Low levels of a power-law potential, bounded by tangent power laws

In the continuum in three dimensions, H = −∇² + V(r) (ħ = 1, mass ½), with V(r) = r^(5/3). A level (n,ℓ) has n radial nodes and angular momentum ℓ. Bound (0,0), (0,1), (1,0), (1,1), (0,3), (1,2), (0,4), (2,1) and (3,0), with errors relative to each level's kinetic energy.

Bounds are rounded outwards (lower ones down, upper ones up). Errors and gaps come from the printed numbers.

Here V′ = 5r^(2/3)/3 is positive, and V″ = 10/(9r^(1/3)). If V is a convex function of h(r), each tangent c + a h lies below V and bounds every level from below, by min–max. Concavity gives upper bounds. Any contact radius t is valid. The tables round the best t, and give the tangent's a and c, the level in the potential a h, and the bound that results. Errors are measured from the middle of the node count's intervals, in the last table.

For h = −1/r, rV″ + 2V′ = 40r^(2/3)/9 is positive, so V is convex in h. Then a = 5t^(8/3)/3 and c = 8t^(5/3)/3. The Coulomb levels give E ≥ c − 0.25a²/N², with N = n + ℓ + 1. This is best where t³V′ = 5t^(11/3)/3 equals 2N².
level | N | t | a | c | level of a h | lower | error
(0,0) | 1 | 1.05 | 1.898 | 2.893 | −0.901 | 1.99 | 64%
(0,1) | 2 | 1.53 | 5.180 | 5.417 | −1.677 | 3.74 | 38%
(1,0) | 2 | 1.53 | 5.180 | 5.417 | −1.677 | 3.74 | 84%
(1,1) | 3 | 1.91 | 9.360 | 7.841 | −2.434 | 5.40 | 65%
(0,3) | 4 | 2.2 | 13.645 | 9.924 | −2.909 | 7.01 | 21%
(1,2) | 4 | 2.2 | 13.645 | 9.924 | −2.909 | 7.01 | 53%
(0,4) | 5 | 2.5 | 19.188 | 12.280 | −3.682 | 8.59 | 17%
(2,1) | 4 | 2.2 | 13.645 | 9.924 | −2.909 | 7.01 | 75%
(3,0) | 4 | 2.2 | 13.645 | 9.924 | −2.909 | 7.01 | 93%

For h = r², rV″ − V′ = −5r^(2/3)/9 is negative, so V is concave in h. Then a = 5/(6t^(1/3)) and c = t^(5/3)/6. The oscillator gives E ≤ c + M√a, with M = 4n + 2ℓ + 3. This is best where t³V′ = 5t^(11/3)/3 equals 0.5M².
level | M | t | a | c | level of a h | upper | error
(0,0) | 3 | 1.31 | 0.76160 | 0.2614 | 2.6181 | 2.880 | 5.3%
(0,1) | 5 | 1.73 | 0.69418 | 0.4155 | 4.1659 | 4.582 | 3.3%
(1,0) | 7 | 2.1 | 0.6507 | 0.574 | 5.647 | 6.23 | 5.9%
(1,1) | 9 | 2.4 | 0.6224 | 0.717 | 7.100 | 7.82 | 4.8%
(0,3) | 9 | 2.4 | 0.62242 | 0.7170 | 7.1004 | 7.818 | 1.9%
(1,2) | 11 | 2.7 | 0.5985 | 0.873 | 8.510 | 9.39 | 4.3%
(0,4) | 11 | 2.7 | 0.59845 | 0.8725 | 8.5096 | 9.383 | 1.5%
(2,1) | 13 | 2.9 | 0.5844 | 0.983 | 9.938 | 10.93 | 5.4%
(3,0) | 15 | 3.2 | 0.56550 | 1.158 | 11.280 | 12.44 | 5.6%

For h = r^(3/2), rV″ − V′/2 = 5r^(2/3)/18 is positive, so V is convex in h. Then a = 10t^(1/6)/9 and c = −t^(5/3)/9. By scaling, E ≥ c + ε a^(4/7), where ε is a node-count bound for −∇² + r^(3/2).
level | ε | t | a | c | level of a h | lower | error
(0,0) | 2.708 | 1.28 | 1.1578 | −0.1677 | 2.9445 | 2.776 | 2.8%
(0,1) | 4.2508 | 1.71 | 1.21504 | −0.2717 | 4.7513 | 4.479 | 1.7%
(1,0) | 5.5856 | 2 | 1.24718 | −0.3528 | 6.3370 | 5.984 | 3.0%
(1,1) | 6.966 | 2.3 | 1.27657 | −0.4453 | 8.0090 | 7.563 | 2.6%
(0,3) | 7.1 | 2.4 | 1.28566 | −0.4780 | 8.1963 | 7.718 | 0.98%
(1,2) | 8.3107 | 2.6 | 1.30293 | −0.5462 | 9.6673 | 9.121 | 2.2%
(0,4) | 8.4506 | 2.6 | 1.30293 | −0.5462 | 9.8301 | 9.283 | 0.81%
(2,1) | 9.5209 | 2.9 | 1.3269 | −0.655 | 11.191 | 10.53 | 2.9%
(3,0) | 10.731 | 3.1 | 1.3417 | −0.732 | 12.694 | 11.96 | 3.1%

A validated node count gives the true levels. They are shown with the gap between the best bounds above and the uncertified kinetic energy and mean radius:
level | E between | envelope gap | ⟨T⟩ | ⟨r⟩
(0,0) | 2.8123 and 2.8124 | 8.1% | 1.28 | 1.22
(0,1) | 4.5145 and 4.5146 | 5.0% | 2.05 | 1.66
(1,0) | 6.0676 and 6.0677 | 8.9% | 2.76 | 1.91
(1,1) | 7.6524 and 7.6525 | 7.4% | 3.48 | 2.23
(0,3) | 7.7523 and 7.7524 | 2.8% | 3.52 | 2.33
(1,2) | 9.2117 and 9.2118 | 6.4% | 4.19 | 2.51
(0,4) | 9.3175 and 9.3176 | 2.4% | 4.24 | 2.61
(2,1) | 10.670 and 10.671 | 8.2% | 4.85 | 2.70
(3,0) | 12.130 and 12.131 | 8.7% | 5.51 | 2.89

Of the eight steps between these levels in order of energy, the envelopes prove (0,0) < (0,1), (0,1) < (1,0), (1,0) < (1,1), (0,3) < (1,2), (0,4) < (2,1) and (2,1) < (3,0). Convexity in −1/r itself (Baumgartner–Grosse–Martin) puts (1,0) above (0,1), (1,2) above (0,3), (2,1) above (1,2) and (3,0) above (2,1), in fact by 1.6, 1.5, 1.5 and 1.5. Concavity in r² puts (1,1) below (0,3) and (1,2) below (0,4), in fact by 0.10 and 0.11.